Order of two Bloch levels at k = (1/2, 0, 0) in a base-centred orthorhombic lattice with space group Amm2

A particle in the infinite continuum has H = −∇² + V, with

V = 0.8 C₁ + C₂ − C₃
C₁ = cos x
C₂ = cos y cos z
C₃ = cos x cos y sin z

The coordinates are the phases bᵢ·r of the conventional cell's reciprocal basis, so ∇² = ∂x² + 1.5∂y² + 2∂z², with energies in units of ħ²b₁²/2m. Reciprocal vectors G = (h, j, l) have integer entries with j + l even, and |G|² = h² + 1.5j² + 2l².

At Bloch vector k = (1/2, 0, 0), sector A is even under (x, y, z) → (x, −y, z), and odd under (−x, y, z). Sector B is even under (−x, y, z) and (x, −y, z). Bound their lowest levels, E_A and E_B, and Δ = E_B − E_A.

Bounds are rounded outwards (lower ones down, upper ones up). Percentages, and bounds on Δ for this V, come from the printed numbers.

Term by term V ≥ −(0.8×1 + 1×1 + 1×1) = −2.8, and subdividing the cell proves V ≥ v = −2.22.

Sector A has symmetrized waves of kinetic energy 0.25, 2.25, 3.75, …, of which eight are needed.

function | kinetic energy t | mean square
f₁ = sin(x/2) | 0.25 | 1/2
f₂ = sin(3x/2) | 2.25 | 1/2
f₃ = sin(x/2) cos y sin z | 3.75 | 1/8
f₄ = sin(x/2) cos y cos z | 3.75 | 1/8
f₅ = sin(3x/2) cos y sin z | 5.75 | 1/8
f₆ = sin(3x/2) cos y cos z | 5.75 | 1/8
f₇ = sin(5x/2) | 6.25 | 1/2
f₈ = sin(5x/2) cos y sin z | 9.75 | 1/8

C₁f₁ = −(1/2) f₁ + (1/2) f₂
C₂f₁ = f₄
C₃f₁ = −(1/2) f₃ + (1/2) f₅
Vf₁ = −0.4 f₁ + 0.4 f₂ + 0.5 f₃ + f₄ − 0.5 f₅
C₁f₂ = (1/2) f₁ + (1/2) f₇
C₂f₂ = f₆
C₃f₂ = (1/2) f₃ + (1/2) f₈
Vf₂ = 0.4 f₁ − 0.5 f₃ + f₆ + 0.4 f₇ − 0.5 f₈

So f₁ has energy θ = 0.25 − 0.4 = −0.15, and squared couplings (after normalization) w₂ = 0.4² = 0.16, w₃ = 0.5²/4 = 0.0625, w₄ = 1²/4 = 0.25 and w₅ = 0.5²/4 = 0.0625. Orthogonal to f₁ and f₂, H ≥ t + v ≥ 3.75 − 2.22 = 1.53. So E = −0.403 is a lower bound if the Schur complement of H − E on f₁ and f₂ is nonnegative. Each other function lowers that by at most the product of its couplings over t + v − E, which leaves 1/2 × [[a, b], [b, c]], with
a = 0.253 − 0.3125/1.933 − 0.0625/3.933 ≥ 0.0754
c = 2.653 − 0.0625/1.933 − 0.25/3.933 − 0.16/4.433 − 0.0625/7.933 ≥ 2.5131
|b| = |0.4 + 0.0625/1.933| ≤ 0.4324
As a > 0 and ac ≥ b², E_A ≥ −0.403. From above, f₁ + u f₂ has energy (−0.15 + 0.8 u + 2.25 u²)/(1 + u²), and u = −0.16 gives E_A ≤ −0.214.

Sector B starts at t = 0.25, 2.25, 3.75, …, of which eight are needed.

function | t | mean square
g₁ = cos(x/2) | 0.25 | 1/2
g₂ = cos(3x/2) | 2.25 | 1/2
g₃ = cos(x/2) cos y cos z | 3.75 | 1/8
g₄ = cos(x/2) cos y sin z | 3.75 | 1/8
g₅ = cos(3x/2) cos y cos z | 5.75 | 1/8
g₆ = cos(3x/2) cos y sin z | 5.75 | 1/8
g₇ = cos(5x/2) | 6.25 | 1/2
g₈ = cos(5x/2) cos y sin z | 9.75 | 1/8

C₁g₁ = (1/2) g₁ + (1/2) g₂
C₂g₁ = g₃
C₃g₁ = (1/2) g₄ + (1/2) g₆
Vg₁ = 0.4 g₁ + 0.4 g₂ + g₃ − 0.5 g₄ − 0.5 g₆
C₁g₂ = (1/2) g₁ + (1/2) g₇
C₂g₂ = g₅
C₃g₂ = (1/2) g₄ + (1/2) g₈
Vg₂ = 0.4 g₁ − 0.5 g₄ + g₅ + 0.4 g₇ − 0.5 g₈

Here θ = 0.25 + 0.4 = 0.65, and w₂ = 0.4² = 0.16, w₃ = 1²/4 = 0.25, w₄ = 0.5²/4 = 0.0625 and w₆ = 0.5²/4 = 0.0625. Keeping g₁ and g₂, with E = 0.306 below 3.75 − 2.22:
a = 0.344 − 0.3125/1.224 − 0.0625/3.224 ≥ 0.0693
c = 1.944 − 0.0625/1.224 − 0.25/3.224 − 0.16/3.724 − 0.0625/7.224 ≥ 1.7637
|b| = |0.4 − 0.0625/1.224| ≤ 0.349
As a > 0 and ac ≥ b², E_B ≥ 0.306. From above, g₁ + u g₂ has energy (0.65 + 0.8 u + 2.25 u²)/(1 + u²), and u = −0.24 gives E_B ≤ 0.556.

So far 0.52 ≤ Δ ≤ 0.959, which already puts A lower. Now let P project on a sector's n functions of least kinetic energy, listed above or not. Ritz's upper bound ignores the rest. Schur's lower bound keeps the couplings to them, but lowers V to −2.22 among them. Aronszajn's lowers W = V + 2.22 ≥ 0 to WP(PWP)⁻¹PW, and also bounds the second level, which Temple's inequality needs.

sector | n | Ritz (upper) | Schur | Aronszajn | Temple | (upper − best lower)/splitting | time
A | 1 | −0.15 | −0.58 | −0.52 | −1.38 | 47% | 5 ms
A | 4 | −0.304 | −0.332 | −0.330 | −0.351 | 3.3% | 5 ms
A | 11 | −0.32189 | −0.32287 | −0.32283 | −0.32549 | 0.12% | 4 ms
A | 25 | −0.322631 | −0.322702 | −0.322701 | −0.323046 | 0.0089% | 6 ms
A | 56 | −0.32269326 | −0.32269332 | −0.32269332 | −0.32269391 | 7.6×10⁻⁶% | 11 ms
B | 1 | 0.65 | −0.22 | −0.15 | no bound | 102% | 4 ms
B | 4 | 0.482 | 0.451 | 0.453 | 0.423 | 3.7% | 4 ms
B | 11 | 0.4643 | 0.4630 | 0.4630 | 0.4584 | 0.17% | 6 ms
B | 25 | 0.463350 | 0.463275 | 0.463276 | 0.462752 | 0.0094% | 6 ms
B | 56 | 0.46328545 | 0.46328541 | 0.46328541 | 0.46328486 | 5.1×10⁻⁶% | 11 ms

Hence 0.78597867 ≤ Δ ≤ 0.78597877, and A is lower. Among all the levels at this k (uncertified), E_A is band 1 and E_B is band 2.

First-order perturbation theory gives Δ = 0.8. Second order gives −0.15 − 0.16/2 − 0.3125/3.5 − 0.0625/5.5 ≈ −0.33065 for A, which is provably too low, by about 1.0% of |Δ|. For B it gives 0.65 − 0.16/2 − 0.3125/3.5 − 0.0625/5.5 ≈ 0.46935, which is provably too high, by about 0.77% of |Δ|.

By Hellmann–Feynman, ⟨C⟩ is a level's slope in that term's amplitude. The means in the converged states are uncertified, and the last column is proved.

term | mean in f₁ | in state A | in g₁ | in state B | Δ without the term
C₁ | −1/2 | −0.66 | 1/2 | 0.25 | [−0.000001, 0.000001]
C₂ | 0 | −0.14 | 0 | −0.14 | [0.786, 0.787]
C₃ | 0 | 0.07 | 0 | 0.04 | [0.769, 0.770]